Ground-state phase diagram of the hard-core lattice gas on the honeycomb lattice

The infinite honeycomb lattice consists of the integer points (x, y) with x − y not divisible by 3, with metric R² = x² + xy + y². Each site has an occupation n = 0 or 1, and H = Σ V nᵢnⱼ − Σ μ nᵢ, counting each pair once, with couplings labelled by symmetry class. No two particles may form a pair of class 1 or 2.

class | R² | example | pairs per site
1 | 1 | (1,0) to (0,1) | 3/2
2 | 3 | (2,0) to (0,1) | 3
3 | 4 | (−1,0) to (1,0) | 3/2
4 | 7 | (−2,0) to (0,1) | 3
5 | 9 | (−2,0) to (1,0) | 3

Bound the ground-state energy per site, E₀, for all real V₃, V₄, V₅ and μ.

With spatial averages θ = ⟨n⟩ and P = ⟨nᵢnⱼ⟩, the energy per site is E = −μθ + (3/2)V₃P₃ + 3V₄P₄ + 3V₅P₅. An inequality that holds in every state of a small cluster can be averaged over all the cluster's symmetry images. That makes it a linear constraint on these moments in any configuration, periodic or not. Below, a, b, c, … are the values on a cluster's sites, in order, and brackets give the classes of their pairs.

On the straight row a (−1,0), b (1,0), c (2,0) [bc excluded; ab in class 3; ac in 5], the integer N = b+c−a has ⟨N⟩ = θ and ⟨N²⟩ = 3θ − 2P₃ − 2P₅, so N(N−1) ≥ 0 gives L₁ = θ − P₃ − P₅ ≥ 0.
On the 4-site cluster a (1,0), b (0,1), c (3,1), d (0,2) [ab, ad, bd excluded; ac, cd in 4; bc in 5], N = a+b−c+d has ⟨N⟩ = 2θ and ⟨N²⟩ = 4θ − 4P₄ − 2P₅, so N(N−1) ≥ 0 gives L₂ = θ − 2P₄ − P₅ ≥ 0.
On a (1,−1), b (−1,0), c (2,0), d (0,2) [ab, ac excluded; cd in 3; ad, bd in 4; bc in 5], N = a+b+c−d has ⟨N⟩ = 2θ and ⟨N²⟩ = 4θ − 2P₃ − 4P₄ + 2P₅, so N(N−1) ≥ 0 gives L₃ = θ − P₃ − 2P₄ + P₅ ≥ 0.
On a (1,0), b (2,0), c (−1,1), d (0,1), e (2,1), f (0,2), g (1,2) [ab, ac, ad, ae, af, bd, be, bg, cd, cf, df, dg, ef, eg, fg excluded; ag, bf, de in 3; bc, cg in 4; ce in 5], N = a+b+c+d+e+f+g has ⟨N⟩ = 7θ and ⟨N²⟩ = 7θ + 6P₃ + 4P₄ + 2P₅, so (N−1)(N−2) ≥ 0 gives L₄ = 1 − 7θ + 3P₃ + 2P₄ + P₅ ≥ 0.
On a (0,−1), b (1,−1), c (−1,0), d (1,0), e (2,0), f (−1,1), g (0,1), k (0,2) [ab, ac, ad, af, bc, bd, be, bg, cf, cg, de, df, dg, dk, eg, fg, fk, gk excluded; ag, bf, cd, ek in 3; ae, bk, ck, ef in 4; ak, ce in 5], N = a+b+c+d+e+f+g+k has ⟨N⟩ = 8θ and ⟨N²⟩ = 8θ + 8P₃ + 8P₄ + 4P₅, so (N−1)(N−2) ≥ 0 gives L₅ = 1 − 8θ + 4P₃ + 4P₄ + 2P₅ ≥ 0.

These, with the obvious P₃ ≥ 0, P₄ ≥ 0 and P₅ ≥ 0, enclose a polytope with 6 vertices. As E is linear, its least value at a vertex bounds E₀ from below.

vertex | k with Lₖ = 0 | θ | P₃ | P₄ | P₅ | E
I | 1, 2, 3 | 0 | 0 | 0 | 0 | 0
II | 1, 2, 4, 5 | 1/6 | 0 | 0 | 1/6 | (3V₅ − μ)/6
III | 1, 3, 4, 5 | 1/4 | 1/4 | 0 | 0 | (3V₃ − 2μ)/8
IV | 1, 2, 3, 4 | 1/4 | 1/6 | 1/12 | 1/12 | (V₃ + V₄ + V₅ − μ)/4
V | 5 | 1/8 | 0 | 0 | 0 | −μ/8
VI | 2, 3, 4, 5 | 1/6 | 0 | 1/12 | 0 | (3V₄ − 2μ)/12

Periodic structures realize these:
I: the empty lattice.
II: particles only at (0,1), with periods (3,0), (0,3) (6-site √3×√3 cell).
III: particles only at (0,1), (2,1), with periods (2,2), (−2,4) (8-site 2×2 cell).
IV: particles only where 4x − y ≡ 1, 11 mod 12 (8-site cell).
V: particles only at (1,0), with periods (2,2), (−2,4) (8-site 2×2 cell).
VI: particles only where 4x − y ≡ 1, 8 mod 18 (12-site cell).

As all 6 are realized, the bound is always exact. A realized vertex is a ground state wherever no adjacent vertex (in brackets) is lower, for example:
IV: μ ≥ V₃ + V₄ + V₅ (I), 3V₅ + μ ≥ 3V₃ + 3V₄ (II), V₃ ≥ 2V₄ + 2V₅ (III), μ ≥ 3V₃ + 3V₅ (VI).
V: μ ≥ 0 (I), 12V₅ ≥ μ (II), 3V₃ ≥ μ (III), 6V₄ ≥ μ (VI).
VI: 2μ ≥ 3V₄ (I), 2V₅ ≥ V₄ (II), 9V₃ ≥ 6V₄ + 2μ (III), 3V₃ + 3V₅ ≥ μ (IV), μ ≥ 6V₄ (V).

The last table starts from the box in which each moment has its own range, and admits the Lₖ by cluster size. It counts the region's vertices and those that a structure realizes. The searches whose results were kept took 0.03 s, with candidate clusters and inequalities already listed.

inequalities | vertices | realized | relative volume
none | 16 | 1 | 23700
up to 3 sites | 8 | 1 | 3950
up to 4 sites | 6 | 1 | 823
up to 7 sites | 6 | 5 | 1.06
up to 8 sites | 6 | 6 | 1.00